Testing whether energies add for a soft Coulomb potential on the half-line

(a) A particle on the half-line x > 0, with ψ(0) = 0, has H = −d²/dx² + V with V = −16/√(1 + x²) − 2/(1 + x²) (ħ²/2m = 1). E₀ is its lowest energy. Writing ψ = xf(x) makes f a radial function in 3 dimensions, with ∇²f = f″ + 2f′/x and weight x². Put y = 1/√(1 + x²) ∈ (0, 1], so that y′ = −xy³, x² = 1/y² − 1 and V = −16y − 2y². Let e₁ and e₂ be the corresponding energies with V replaced by V₁ = −16y and by V₂ = −2y². Prove or refute the claim E₀ ≥ e₁ + e₂.
(b) As in (a), with V = −16/√(1 + x²) − 16/(1 + x²) (which becomes −16y − 16y²) and V₂ = −16y².

Bounds are rounded outwards (lower ones down, upper ones up). Percentages and bounds on e₁ + e₂ come from the rounded numbers as printed.

(a) Adding the two Hamiltonians counts the kinetic energy twice, so the claim is not automatic. For real W(x), integrating ‖f′ + Wf‖² by parts gives H = A†A + U, with A = d/dx + W and U = V + div W − W², where div W = W′ + 2W/x. As A†A ≥ 0, H ≥ inf U, and a number lies under U if the difference can be written with no negative term.

For V₁. With W = axy, U = −a² + (2a − 16)y + a²y² + ay³, and inf U is largest near a = 2.25. For W = 7xy/3,
  div W = 14y/3 + 7y³/3 and W² = 49/9 − 49y²/9
  U = −49/9 − 34y/3 + 49y²/9 + 7y³/3
  U + 119/12 = 161/36 − 34y/3 + 49y²/9 + 7y³/3 = (y − 2/3)²(17/81 + 7y/3) + (676/81)(y − 113/156)² ≥ 0
so e₁ ≥ −119/12 > −9.92.

For V₂. With W = axy, U = −a² + 2ay + (a² − 2)y² + ay³, and inf U is largest near a = 0.562. For W = 3xy/5,
  div W = 6y/5 + 3y³/5 and W² = 9/25 − 9y²/25
  U = −9/25 + 6y/5 − 41y²/25 + 3y³/5
  U + 9/25 = 6y/5 − 41y²/25 + 3y³/5 = (3/5)y(y − 41/30)² + 119y/1500 ≥ 0
so e₂ ≥ −9/25 = −0.36.

For V. Take f = φ = y⁴, so that f′/φ = −4xy². Averaging over the normalized φ², ⟨yⁿ⁺²⟩/⟨yⁿ⟩ = (n + 5)/(n + 8) and ⟨y⟩ = 256/(105π) (a ratio of beta functions), so ⟨y⟩ = 256/(105π), ⟨y²⟩ = 5/8 and ⟨y⁴⟩ = 7/16. Then
  kinetic = ⟨16y² − 16y⁴⟩ = 10 − 7 = 3
  potential = ⟨−16y − 2y²⟩ = −4096/(105π) − 5/4
and E₀ ≤ 3 − 5/4 − 4096/(105π) < −10.66.

So E₀ ≤ −10.66 < −10.28 ≤ e₁ + e₂, and the claim is false. Numerically (uncertified) e₁ ≈ −9.697, e₂ ≈ −0.131 and E₀ ≈ −10.886, so the sum is off by 15% of the zero-point energy (7.11).

(b) For V₁. With W = axy, U = −a² + (2a − 16)y + a²y² + ay³, and inf U is largest near a = 2.25. For W = 7xy/3,
  div W = 14y/3 + 7y³/3 and W² = 49/9 − 49y²/9
  U = −49/9 − 34y/3 + 49y²/9 + 7y³/3
  U + 119/12 = 161/36 − 34y/3 + 49y²/9 + 7y³/3 = (y − 2/3)²(17/81 + 7y/3) + (676/81)(y − 113/156)² ≥ 0
so e₁ ≥ −119/12 > −9.92.

For V₂. With W = axy, U = −a² + 2ay + (a² − 16)y² + ay³, and inf U is largest near a = 2.77. For W = 11xy/4,
  div W = 11y/2 + 11y³/4 and W² = 121/16 − 121y²/16
  U = −121/16 + 11y/2 − 135y²/16 + 11y³/4
  U + 31/4 = 3/16 + 11y/2 − 135y²/16 + 11y³/4 = (1 − y)[y(91/16 − 11y/4) + 3/16] ≥ 0
so e₂ ≥ −31/4 = −7.75.

For V. Take f = φ = y^(11/2), so that f′/φ = −11xy²/2. Averaging over the normalized φ², ⟨yⁿ⁺²⟩/⟨yⁿ⟩ = (n + 8)/(n + 11) and ⟨y⟩ = 2205π/8192 (a ratio of beta functions), so ⟨y⟩ = 2205π/8192, ⟨y²⟩ = 8/11 and ⟨y⁴⟩ = 80/143. Then
  kinetic = ⟨121y²/4 − 121y⁴/4⟩ = 22 − 220/13 = 66/13
  potential = ⟨−16y − 16y²⟩ = −2205π/512 − 128/11
and E₀ ≤ 66/13 − 128/11 − 2205π/512 < −20.08.

So E₀ ≤ −20.08 < −17.67 ≤ e₁ + e₂, and the claim is false. Numerically (uncertified) e₁ ≈ −9.697, e₂ ≈ −7.149 and E₀ ≈ −20.248, so the sum is off by 29% of the zero-point energy (11.8).